Bounds on the lowest ²Σ⁺ and ⁴Σ⁺ levels of BeLiHe⁶⁺ (line, R = 1.5 bohr)

Three electrons move in the continuum around fixed nuclei: Li, Be and He lie on a line in that order, with spacing R, where R = 1.5. In atomic units Ĥ = h₁ + h₂ + h₃ + 1/r₁₂ + 1/r₁₃ + 1/r₂₃, with h = −∇²/2 − 3/r_Li − 4/r_Be − 2/r_He. Energies omit the nuclear repulsion, 8/1.5 + 12/1.5 + 6/3 ≈ 15.333. The point group is C∞v, of whose rotations about the z axis only multiples of 45° are used to sort the states. In each of the sectors ²Σ⁺ (totally symmetric) and ⁴Σ⁺, the levels are E₀ ≤ E₁ ≤ …, with each multiplet counted once. Enclose E₀.

Bounds are rounded outwards (lower ones and ρ down, upper ones up). Percentage gaps come from the printed numbers.

The simplest bound unites the centres. With the hydrogen-like g_A = −∇²/2 − 9/r_A, h = (1/3)g_Li + (4/9)g_Be + (2/9)g_He, so dropping the repulsion and filling each g's shells gives at least −91.125 for doublets (1s² 2s) and −60.75 for quartets (1s 2s 2p). The states of h below −2.02 are counted by the eigenvalues above 1 of its Birman–Schwinger kernel. Expanding that in 1950 Sturmians, with a bound on the rest, shows that eigenvalue number 27 is at most 0.977, so there are only 26: 10×σ + 5×π + 2×δ + φ. Gaussian orbitals |i⟩ approximate those, and 2×π + 4×σ more allow for correlation. Bounds on their residuals prove h ≥ Σ eᵢ|i⟩⟨i| − 2.02(1 − P), where P projects on all 34. These are the main ones used below, with their radius about the centre of charge, their mean inverse distance from each kind of centre (which shows where they sit) and their e:

orbital | √⟨r²⟩ | ⟨1/r_Li⟩ | ⟨1/r_Be⟩ | ⟨1/r_He⟩ | e
1σ | 0.464 | 0.68 | 3.99 | 0.66 | −11.351
2σ | 1.36 | 2.94 | 0.76 | 0.35 | −7.898
3σ | 1.54 | 0.43 | 0.91 | 1.86 | −5.852
1π | 1.17 | 0.67 | 1.12 | 0.56 | −4.967
4σ | 1.3 | 1.14 | 1.21 | 0.50 | −4.651
5σ | 1.6 | 0.52 | 0.95 | 1.11 | −4.005
6σ | 2.3 | 0.87 | 0.56 | 0.42 | −3.291
1δ | 1.8 | 0.52 | 0.65 | 0.45 | −3.088
1φ | 2.6 | 0.39 | 0.44 | 0.36 | −2.070

Without repulsion a configuration has its bare energy, the sum of its e. Bazley's projection restores part of the repulsion: by Cauchy–Schwarz, 1/r₁₂ is at least the operator that is (Q r₁₂ Q)⁻¹ on a set Q of orbital pairs and 0 elsewhere. One use of it is to split Ĥ into pairs, as half the sum of hᵢ + hⱼ + 2/rᵢⱼ. Each term is then above −17.872 (³Σ⁺) as a triplet and −18.701 (¹Σ⁺) as a singlet. That gives (3/4)(−17.872 − 18.701) ≥ −27.430 for doublets, which have on average 3/2 pairs of each kind, and (3/2)(−17.872) ≥ −26.808 for quartets, whose three pairs are all triplets. With the three projected repulsions kept together, a state with an electron outside P is only known to lie above the other two electrons' bound plus that electron's −2.02. That is a ceiling on the bounds, at −20.589 − 2.02 = −22.609 for doublets and −18.553 − 2.02 = −20.573 for quartets. With all pairs in Q, the sectors with the lowest bounds are:

sector | lowest configuration | bare | configurations | E₀ ≥
²Σ⁺ | (1σ)² 2σ | −11.351 − 11.351 − 7.898 = −30.600 | 1794 | −27.084
²Π | (1σ)² 1π | −11.351 − 11.351 − 4.967 = −27.669 | 2297 | −23.800
²Δ | (1σ)² 1δ | −11.351 − 11.351 − 3.088 = −25.790 | 1554 | ceiling
²Φ | (1σ)² 1φ | −11.351 − 11.351 − 2.070 = −24.772 | 975 | ceiling
⁴Σ⁺ | 1σ 2σ 3σ | −11.351 − 7.898 − 5.852 = −25.101 | 728 | −23.253
⁴Π | 1σ 2σ 1π | −11.351 − 7.898 − 4.967 = −24.216 | 1066 | −21.986
⁴Δ | 1σ 2σ 1δ | −11.351 − 7.898 − 3.088 = −22.337 | 704 | −20.600
⁴Φ | 1σ 2σ 1φ | −11.351 − 7.898 − 2.070 = −21.319 | 438 | ceiling
⁴Σ⁻ | 1σ (1π)² | −11.351 − 4.967 − 4.967 = −21.285 | 504 | ceiling

The next bare energies in ²Σ⁺ are (1σ)² 3σ at −28.554, (1σ)² 4σ at −27.353 and 1σ (2σ)² at −27.147. The next bare energies in ⁴Σ⁺ are 1σ 2σ 4σ at −23.900, 1σ 2σ 5σ at −23.254 and 1σ 2σ 6σ at −22.540. With Q limited to pairs of the lowest orbitals (30 s in all), the ceiling and the first two levels' bounds are:

orbitals | ²Σ⁺ ceiling | E₀ ≥ | E₁ ≥ | ⁴Σ⁺ ceiling | E₀ ≥ | E₁ ≥
2 | −22.895 | −27.441 | −26.728 | −20.612 | −24.445 | −23.244
3 | −22.880 | −27.423 | −25.512 | −20.608 | −23.351 | −23.240
5 | −22.874 | −27.417 | −25.506 | −20.608 | −23.351 | −23.240
7 | −22.819 | −27.325 | −25.207 | −20.588 | −23.307 | −21.860
12 | −22.811 | −27.308 | −25.192 | −20.584 | −23.298 | −21.734
18 | −22.791 | −27.286 | −25.153 | −20.583 | −23.284 | −21.704
26 | −22.787 | −27.278 | −25.143 | −20.580 | −23.277 | −21.690
30 | −22.688 | −27.176 | −25.026 | −20.577 | −23.265 | −21.673
34 | −22.609 | −27.084 | −24.944 | −20.573 | −23.253 | −21.621

For a normalized ψ of K symmetrized correlated Gaussians, λ = ⟨Ĥ⟩ is an upper bound and r = (Ĥ − λ)ψ is the residual. If λ < ρ ≤ E₁, then (Ĥ − E₀)(Ĥ − ρ) ≥ 0, which gives Temple's E₀ ≥ λ − ‖r‖²/(ρ − λ). Even with half its kinetic energy, h is certified to stay above −23. So with T the electrons' kinetic energy and any s > 0, Ĥ + c ≥ (T + s)/2 for c = 69 + s/2. Dividing the product by Ĥ + c discounts the residual's short wavelengths, and gives the weighted bound E₀ ≥ λ − μ(ρ + c)/(ρ − λ) for a certified μ ≥ 2⟨r|(T + s)⁻¹|r⟩. Both norms are rounded up far enough to cover the rounding of λ.

²Σ⁺ has ρ = −24.944, s = 20 and c = 79:

K | λ | ‖r‖² | μ | Temple's bound | weighted bound | seconds
4 | −26.404 | 116 | 0.571 | −105.9 | −47.546 | 0.2
8 | −26.695 | 81.2 | 0.193 | −73.1 | −32.654 | 0.5
16 | −26.787 | 53.7 | 0.0578 | −56.0 | −28.483 | 1.1
32 | −26.815 | 28.7 | 0.0199 | −42.2 | −27.390 | 3.0
64 | −26.823 | 14.5 | 0.00497 | −34.54 | −26.966 | 9.2
128 | −26.8257 | 7.72 | 0.00115 | −30.93 | −26.8588 | 34
256 | −26.82613 | 4.03 | 0.000220 | −28.97 | −26.83245 | 140

In the last row ρ − λ = 1.88213, so the weighted bound subtracts 0.000220·54.056/1.88213 ≤ 0.00632.

⁴Σ⁺ has ρ = −21.621, s = 20 and c = 79:

K | λ | ‖r‖² | μ | Temple's bound | weighted bound | seconds
4 | −22.721 | 102 | 0.732 | −115.5 | −60.905 | 0.2
8 | −23.032 | 69.1 | 0.248 | −72.1 | −33.118 | 0.4
16 | −23.150 | 43.1 | 0.0861 | −51.4 | −26.382 | 1.1
32 | −23.196 | 24.8 | 0.0280 | −39.0 | −24.217 | 2.5
64 | −23.209 | 15.0 | 0.00765 | −32.66 | −23.486 | 9.7
128 | −23.2130 | 7.53 | 0.00163 | −27.95 | −23.2718 | 34
256 | −23.2137 | 3.66 | 0.000326 | −25.52 | −23.2255 | 130

In the last row ρ − λ = 1.5927, so the weighted bound subtracts 0.000326·57.379/1.5927 ≤ 0.0118.

Here are the lower bounds together. In brackets is each one's gap to the best upper bound, relative to the ionization energy (the ion's ground energy, from a separate trial function, less this level's upper bound: −20.363 + 26.826 = 6.463 for ²Σ⁺) and the mean electron repulsion (1.808 for ⁴Σ⁺).

method | ²Σ⁺ | ⁴Σ⁺
united centres | −91.125 (995%) | −60.75 (2076%)
bare | −30.600 (58%) | −25.101 (104%)
pairs | −27.430 (9.3%) | −26.808 (199%)
Bazley, 34 orbitals | −27.084 (4.0%) | −23.253 (2.2%)
Temple | −28.97 (33%) | −25.52 (128%)
weighted | −26.83245 (0.098%) | −23.2255 (0.65%)
E₀ ∈ | [−26.83245, −26.82613] | [−23.2255, −23.2137]

⁴Σ⁺ − ²Σ⁺ is in [3.60063, 3.61875], and the first row whose bound on ⁴Σ⁺ proves that order is "bare". Adding at least 15.333 for the centres puts ²Σ⁺ above −11.500, at least 6.597 above separated ground-state Be²⁺ + Li²⁺ + He²⁺ (at most −(4 − 5/16)² − 9/2 ≤ −18.097, by a screened 1s² trial function). Adding at least 15.333 for the centres puts ⁴Σ⁺ above −7.893, at least 6.607 above separated ground-state Be³⁺ + Li²⁺ + He⁺ (−8 − 9/2 − 2 = −14.5). The lowest doublet is ²Σ⁺, as the same methods give ²Π ≥ −23.800 and at least −22.609 in every other sector. The lowest quartet is ⁴Σ⁺, as the same methods give ⁴Π ≥ −21.986, ⁴Δ ≥ −20.600 and at least −20.573 in every other sector. The last trial functions have these means, which are not bounds (Σ runs over the electrons or their pairs, and equivalent centres are averaged):

state | kinetic energy | r₁₂ | Σ1/rᵢⱼ | Σ1/r_Li | Σ1/r_Be | Σ1/r_He
²Σ⁺ | 18.271 | 1.26 | 3.556 | 4.348 | 8.059 | 1.685
⁴Σ⁺ | 15.209 | 1.97 | 1.808 | 4.037 | 5.518 | 3.023